One electron on the bare nuclei of C₅H₄N₂O (SMILES O=C=Nc1ccc[nH]1)

The 12 nuclei of C₅H₄N₂O are fixed by this idealized Z-matrix, in bohr and degrees:
O1
C2 O1 2.2
N3 C2 2.2 O1 180
C4 N3 2.55 C2 114
C5 C4 2.6 N3 136 C2 0
C6 C5 2.7 C4 108 N3 180
C7 C6 2.6 C5 107 C4 0
N8 C7 2.6 C6 108 C5 0
H9 C5 2.05 C4 126 N3 0
H10 C6 2.05 C5 127 C4 180
H11 C7 2.05 C6 131 C5 180
H12 N8 1.9 C4 124 N3 0
One nonrelativistic electron in ℝ³ has H = −½Δ − Σ Zᵢ/rᵢ in atomic units. We enclose the deepest levels of this ion, C₅H₄N₂O⁵⁵⁺.

Bounds are rounded outwards (lower ones down, upper ones up). Percentages come from the printed numbers.

Near a nucleus Z, the other 11 attract by Φ + U₁ + U₂ + …, where the multipole Uₗ has the angular mean square (Mₗrˡ)²/(2l+1), so M₁ is the field. Its 1s level should be near e = −Z²/2 − Φ. Distances are shown rounded, but all sums use them unrounded.
O1: Φ = 6/2.2 + 7/4.4 + 6/5.92 + 6/6.59 + 6/9.27 + 6/10.1 + 7/8.41 + 1/5.93 + 1/10.8 + 1/12.1 + 1/9.23 ≈ 8.769, so e ≈ −40.769. The fields, 1.2 from C2, 0.36 from N3, 0.17 from C4, 0.14 from C5 and 7 more, combine to M₁ = 2.11; M₂ = 0.692 and M₃ = 0.278.
C2: Φ = 8/2.2 + 7/2.2 + 6/3.99 + 6/5.32 + 6/7.84 + 6/8.25 + 7/6.34 + 1/5.35 + 1/9.58 + 1/10.2 + 1/7.05 ≈ 12.579, so e ≈ −30.579. The fields, 1.7 from O1, 1.4 from N3, 0.38 from C4, 0.21 from C5 and 7 more, combine to M₁ = 0.840; M₂ = 1.48 and M₃ = 0.053.
N3: Φ = 8/4.4 + 6/2.2 + 6/2.55 + 6/4.78 + 6/6.83 + 6/6.62 + 7/4.40 + 1/5.64 + 1/8.78 + 1/8.40 + 1/4.87 ≈ 12.148, so e ≈ −36.648. The fields, 1.2 from C2, 0.92 from C4, 0.41 from O1, 0.36 from N8 and 7 more, combine to M₁ = 1.78; M₂ = 0.765 and M₃ = 0.368.
C4: Φ = 8/5.92 + 6/3.99 + 7/2.55 + 6/2.6 + 6/4.29 + 6/4.26 + 7/2.61 + 1/4.15 + 1/6.27 + 1/6.19 + 1/3.997 ≈ 14.209, so e ≈ −32.209. The fields, 1.1 from N3, 1.0 from N8, 0.89 from C5, 0.38 from C2 and 7 more, combine to M₁ = 0.235; M₂ = 0.808 and M₃ = 0.324.
C5: Φ = 8/6.59 + 6/5.32 + 7/4.78 + 6/2.6 + 6/2.7 + 6/4.26 + 7/4.19 + 1/2.05 + 1/4.26 + 1/6.28 + 1/6.02 ≈ 12.462, so e ≈ −30.462. The fields, 0.89 from C4, 0.82 from C6, 0.40 from N8, 0.33 from C7 and 7 more, combine to M₁ = 1.63; M₂ = 0.547 and M₃ = 0.226.
C6: Φ = 8/9.27 + 6/7.84 + 7/6.83 + 6/4.29 + 6/2.7 + 6/2.6 + 7/4.21 + 2×1/4.24 + 1/2.05 + 1/6.04 ≈ 11.372, so e ≈ −29.372. The fields, 0.89 from C7, 0.82 from C5, 0.40 from N8, 0.33 from C4 and 7 more, combine to M₁ = 1.80; M₂ = 0.507 and M₃ = 0.227.
C7: Φ = 8/10.1 + 6/8.25 + 7/6.62 + 2×6/4.26 + 6/2.6 + 7/2.6 + 1/6.24 + 1/4.15 + 1/2.05 + 1/4.03 ≈ 11.529, so e ≈ −29.529. The fields, 1.0 from N8, 0.89 from C6, 0.33 from C5, 0.33 from C4 and 7 more, combine to M₁ = 1.89; M₂ = 0.547 and M₃ = 0.261.
N8: Φ = 8/8.41 + 6/6.34 + 7/4.40 + 6/2.61 + 6/4.19 + 6/4.21 + 6/2.6 + 1/6.18 + 1/6.19 + 1/4.06 + 1/1.9 ≈ 12.048, so e ≈ −36.548. The fields, 0.89 from C7, 0.88 from C4, 0.36 from N3, 0.34 from C5 and 7 more, combine to M₁ = 1.64; M₂ = 0.569 and M₃ = 0.260.

Cutting space into disjoint balls and their exterior, with Neumann conditions, lowers every level. For a nucleus alone in a ball of radius d, the slopes of hydrogen's regular s and p solutions at Zd give floors, in units of Z²: O (d = 0.9) has its first two levels above −0.501×64 and −0.167×64; N (d = 0.8) has its first two levels above −0.503×49 and −0.181×49; C (d = 0.8) has its first two levels above −0.509×36 and −0.193×36; H (d = 0.6) has no level under −2.557. In C4's ball the others attract by at most Σ Z/(distance − 0.8) ≈ 8/5.12 + 6/3.19 + 7/1.75 + 6/1.8 + 6/3.49 + 6/3.46 + 7/1.81 + 1/3.35 + 1/5.47 + 1/5.39 + 1/3.20, which rounds up to 19.1. The exterior's potential is harmonic, so it is lowest on some ball's surface. For each ball, here are that attraction, the floors under its first two levels, and the floor under the potential on its surface.
ball | others | first | second | surface
O1 | 11.7 | −43.8 | −22.4 | −20.6
C2 | 17.5 | −35.9 | −24.5 | −25.0
N3 | 16.2 | −40.9 | −25.1 | −25.0
C4 | 19.1 | −37.5 | −26.1 | −26.6
C5 | 16.3 | −34.7 | −23.3 | −23.8
C6 | 14.8 | −33.2 | −21.8 | −22.3
C7 | 15.2 | −33.6 | −22.2 | −22.7
N8 | 15.9 | −40.6 | −24.8 | −24.7
H12 (the worst H) | 15.2 | −17.8 | – | −16.9
So at most 8 levels lie under ρ = −26.6, set by C4's surface, and the ground energy is at least −43.8, against −1568 for the united atom.

With that count, Temple's lower bound lies about σ²/(−26.6 − e) under the energy of a trial function with variance σ². A plain 1s has σ² ≈ M₁²/Z² + 9M₂²/2Z⁴ + 45M₃²/Z⁶. The factor 1 + Σ Uₗ(1/(lZ²) + r/((l+1)Z)), over l ≤ L, cancels those multipoles and gains about 9M₁²/4Z⁴ + 15M₂²/2Z⁶ + 525M₃²/8Z⁸.
O1: σ² ≈ 2.11²/64 + 0.692²/910 + 0.278²/5825 ≈ 0.070, and with every remainder bounded it is at most 0.071, costing 0.071/14.2 = 0.0050. Polarizing gains 0.0024 + 1.4×10⁻⁵ + 3.0×10⁻⁷, and leaves σ² ≤ 0.00080, 7.1×10⁻⁵, 5.1×10⁻⁵ for L = 1, 2, 3.
C2: σ² ≈ 0.840²/36 + 1.48²/288 + 0.053²/1037 ≈ 0.027, and with every remainder bounded it is at most 0.029, costing 0.029/3.98 = 0.0073. Polarizing gains 0.0012 + 0.00035 + 1.1×10⁻⁷, and leaves σ² ≤ 0.0083, 0.00020, 0.00020 for L = 1, 2, 3.
N3: σ² ≈ 1.78²/49 + 0.765²/534 + 0.368²/2614 ≈ 0.066, and with every remainder bounded it is at most 0.066, costing 0.066/10.0 = 0.0066. Polarizing gains 0.0030 + 3.7×10⁻⁵ + 1.5×10⁻⁶, and leaves σ² ≤ 0.0013, 0.00015, 7.7×10⁻⁵ for L = 1, 2, 3.
C4: σ² ≈ 0.235²/36 + 0.808²/288 + 0.324²/1037 ≈ 0.0039, and with every remainder bounded it is at most 0.0041, costing 0.0041/5.61 = 0.00073. Polarizing gains 9.6×10⁻⁵ + 0.00010 + 4.1×10⁻⁶, and leaves σ² ≤ 0.0025, 0.00013, 1.4×10⁻⁵ for L = 1, 2, 3.
C5: σ² ≈ 1.63²/36 + 0.547²/288 + 0.226²/1037 ≈ 0.075, and with every remainder bounded it is at most 0.075, costing 0.075/3.86 = 0.019. Polarizing gains 0.0046 + 4.8×10⁻⁵ + 2.0×10⁻⁶, and leaves σ² ≤ 0.0016, 0.00026, 0.00020 for L = 1, 2, 3.
C6: σ² ≈ 1.80²/36 + 0.507²/288 + 0.227²/1037 ≈ 0.091, and with every remainder bounded it is at most 0.092, costing 0.092/2.77 = 0.033. Polarizing gains 0.0056 + 4.1×10⁻⁵ + 2.0×10⁻⁶, and leaves σ² ≤ 0.0016, 0.00034, 0.00028 for L = 1, 2, 3.
C7: σ² ≈ 1.89²/36 + 0.547²/288 + 0.261²/1037 ≈ 0.10, and with every remainder bounded it is at most 0.11, costing 0.11/2.93 = 0.038. Polarizing gains 0.0062 + 4.8×10⁻⁵ + 2.7×10⁻⁶, and leaves σ² ≤ 0.0019, 0.00042, 0.00034 for L = 1, 2, 3.
N8: σ² ≈ 1.64²/49 + 0.569²/534 + 0.260²/2614 ≈ 0.056, and with every remainder bounded it is at most 0.056, costing 0.056/9.95 = 0.0056. Polarizing gains 0.0025 + 2.1×10⁻⁵ + 7.7×10⁻⁷, and leaves σ² ≤ 0.00080, 8.5×10⁻⁵, 5.4×10⁻⁵ for L = 1, 2, 3.

Lehmann's method treats the 8 functions together: if (H−λ)(H−ρ) is negative on the span of m of them, m levels lie between λ and ρ. Terms between sites are bounded by Cauchy–Schwarz. This and Ritz's upper bounds take 1.3 s of interval arithmetic. The table has each level's enclosure without polarization, its widths before rounding as L grows, and the best enclosure.
level | near | L=0 | widths at L=1, 2, 3 | best | width/Φ
1 | O1 | [−40.7736, −40.7686] | 6×10⁻⁵, 5×10⁻⁶, 3×10⁻⁶ | [−40.771073, −40.771069] | 5×10⁻⁵%
2 | N3 | [−36.6546, −36.6479] | 0.0001, 1×10⁻⁵, 7×10⁻⁶ | [−36.650931, −36.650924] | 6×10⁻⁵%
3 | N8 | [−36.5538, −36.5481] | 8×10⁻⁵, 8×10⁻⁶, 5×10⁻⁶ | [−36.550675, −36.550669] | 5×10⁻⁵%
4 | C4 | [−32.20964, −32.20891] | 0.0004, 2×10⁻⁵, 3×10⁻⁶ | [−32.209123, −32.209119] | 3×10⁻⁵%
5 | C2 | [−30.5860, −30.5788] | 0.002, 6×10⁻⁵, 6×10⁻⁵ | [−30.58049, −30.58042] | 0.0006%
6 | C5 | [−30.482, −30.462] | 0.0004, 6×10⁻⁵, 5×10⁻⁵ | [−30.46708, −30.46702] | 0.0005%
7 | C7 | [−29.565, −29.529] | 0.0006, 0.0001, 0.0001 | [−29.5358, −29.5356] | 0.002%
8 | C6 | [−29.405, −29.371] | 0.0006, 0.0001, 0.0001 | [−29.37764, −29.37753] | 0.001%

The N levels spread over at least 0.100, from N3 up to N8. The C levels spread over at least 2.83, from C4 up to C6. To more digits C7's e is in [−29.5293746, −29.5293745], so level 7 lies between 0.00622 and 0.00643 below it. The balls' −43.8 was 7.4% too low.